Closed-walk bounds for the Γ-matrix Kitaev model on the bilayer square lattice, K = (2, 3)

Spins 3/2, each with five anticommuting Hermitian matrices Γ that square to 1, sit on the infinite bilayer square lattice. Its 2D cell has two sites (A1, A2), and A1(1,0) is A1 shifted by (1,0) cells. Each cell's five bonds form two symmetry classes:
class 1, K₁ = 2: A1–A1(1,0), A1–A1(0,1), A2–A2(1,0), A2–A2(0,1) (in a layer, making separate nets)
class 2, K₂ = 3: A1–A2 (rungs, making dimers)
A site uses a different Γ for each of its bonds in H = Σ K ΓᵢΓⱼ. Bound the ground-state energy per site, e, without assuming a flux sector.

Bounds are rounded outwards (lower ones down, upper ones up), and any percentage after “over” down. Gaps come from the printed bounds.

Kitaev's mapping turns H into free Majorana fermions with conserved bond signs uᵢⱼ = −uⱼᵢ = ±1. For the best signs, e = −⟨|ε|⟩/2, averaged over the eigenvalues ε of Mᵢⱼ = iKuᵢⱼ. Row sums show |ε| ≤ 11. The moments μₙ = ⟨εⁿ⟩ count closed walks, and odd loops cancel against their reverses. Let w₁, w₂, w₃, w₄, w₅, w₆, w₇ be the mean product of iu around these loops, from −1 (π flux) to 1:
w₁: A1–A2–A2(1,0)–A1(1,0), two squares a cell
w₂: A1–A1(1,0)–A1(1,1)–A1(0,1), two squares a cell
w₃: A1–A2–A2(1,0)–A1(1,0)–A1(1,1)–A1(0,1), eight hexagons a cell
w₄: A1–A1(1,0)–A2(1,0)–A2–A2(0,1)–A1(0,1), four hexagons a cell
w₅: A1–A2–A2(0,1)–A2(1,1)–A1(1,1)–A1(1,0), four hexagons a cell
w₆: A1–A2–A2(1,0)–A2(2,0)–A1(2,0)–A1(1,0), two hexagons a cell
w₇: A1–A1(1,0)–A1(1,1)–A1(1,2)–A1(0,2)–A1(0,1), four hexagons a cell
With ΣK² = 25 at A1,
  μ₂ = 25
  μ₄ = 1105 + 288w₁ + 128w₂
  μ₆ = 58345 + 31968w₁ + 16128w₂ + 6912w₃ + 3456w₄ + 3456w₅ + 1728w₆ + 1536w₇
  μ₈ = 3383841 + 2821824w₁ + 1534464w₂ + 1105920w₃ + 576000w₄ + 534528w₅ + 288000w₆ + 266240w₇ + 793856v
where −1 ≤ v ≤ 1 averages the 162 further loops a cell that 8 steps can trace.

Cauchy–Schwarz gives e ≥ −√μ₂/2 ≥ −2.5000. An even polynomial that touches t = |ε| from above at 5 and 11 uses more:
  940775 + 60531t² − 347t⁴ + t⁶ − 450560t = (t − 5)²(t − 11)²(311 + 32t + t²) ≥ 0.
Averaging gives 450560⟨|ε|⟩ ≤ 2128960 − 67968w₁ − 28288w₂ + 6912w₃ + 3456w₄ + 3456w₅ + 1728w₆ + 1536w₇, which is at most 2242304, at w₁ = −1, w₂ = −1, w₃ = 1, w₄ = 1, w₅ = 1, w₆ = 1 and w₇ = 1. So e ≥ −8759/3520 > −2.4884.

For a trial sector, take u = 1 along each bond as listed, but −1 on A1–A1(1,0), A2(0,1)–A2(1,1) and A1(0,1)–A2(0,1), repeated by (1,0) and (0,2). Then w₁ = −1, w₂ = −1, w₃ = 1, w₄ = 1, w₅ = −1, w₆ = 1 and w₇ = 1, and this sector has μ₄ = 689 and μ₆ = 20425. Hölder's inequality gives e ≤ −√(μ₂³/μ₄)/2 ≤ −2.3810, and polynomials under |ε| of degree 8 and 60 give −2.4563 and −2.4652. An uncertified band sum is −2.4653.

Any even polynomial above |ε| on [0, 11] bounds e from below once every loop is given its worst flux. A linear program picks one of each degree, and Sturm's theorem checks it. An entry keeps the bound of an earlier polynomial, of the same or a lower degree, where that is higher. The last two columns describe the uncertified optimum, and like the gap they use the loop relations.
degree | loop types | e ≥ | with loop relations | relative gap to −2.4652 | touches at t | w₁, w₂, w₃, w₄
2 | 0 | −2.5000 | −2.5000 | 1.4% | 5.0 | –
4 | 2 | −2.4874 | −2.4874 | 0.90% | 4.9, 11.0 | −1, −1
6 | 7 | −2.4874 | −2.4670 | 0.073% | 4.1, 5.7 | −1, −1, 1, 1
8 | 26 | −2.4874 | −2.4666 | 0.057% | 4.1, 5.7, 11.0 | −1, −1, 1, 1
10 | 149 | −2.4874 | −2.4656 | 0.016% | 3.9, 5.5, 7.1 | −1.00, −1.00, 1, 1
Loops of types 2 and 4 merge into one of type 5, whose sign is their product. That relation requires −w₂ + w₄ + w₅ ≤ 1. Without the relations, the optimum at degree 6 has w₂ = −1, w₄ = 1 and w₅ = 1, which makes the left side 3.

The best lower bound is the table's entry for degree 10 with loop relations, from a separate polynomial that isn't printed. So −2.4656 ≤ e ≤ −2.4652. At degree 10 with the loop relations, w₁ ≥ −0.99 would force e ≥ −2.4647, so over 99% of those squares have π flux; and w₂ ≥ −0.98 would force e ≥ −2.4647, so over 99% of those squares have π flux; and w₃ ≤ 0.98 would force e ≥ −2.4646, so over 99% of those hexagons have zero flux. Only w₁, w₂ and w₃ were tested in this way.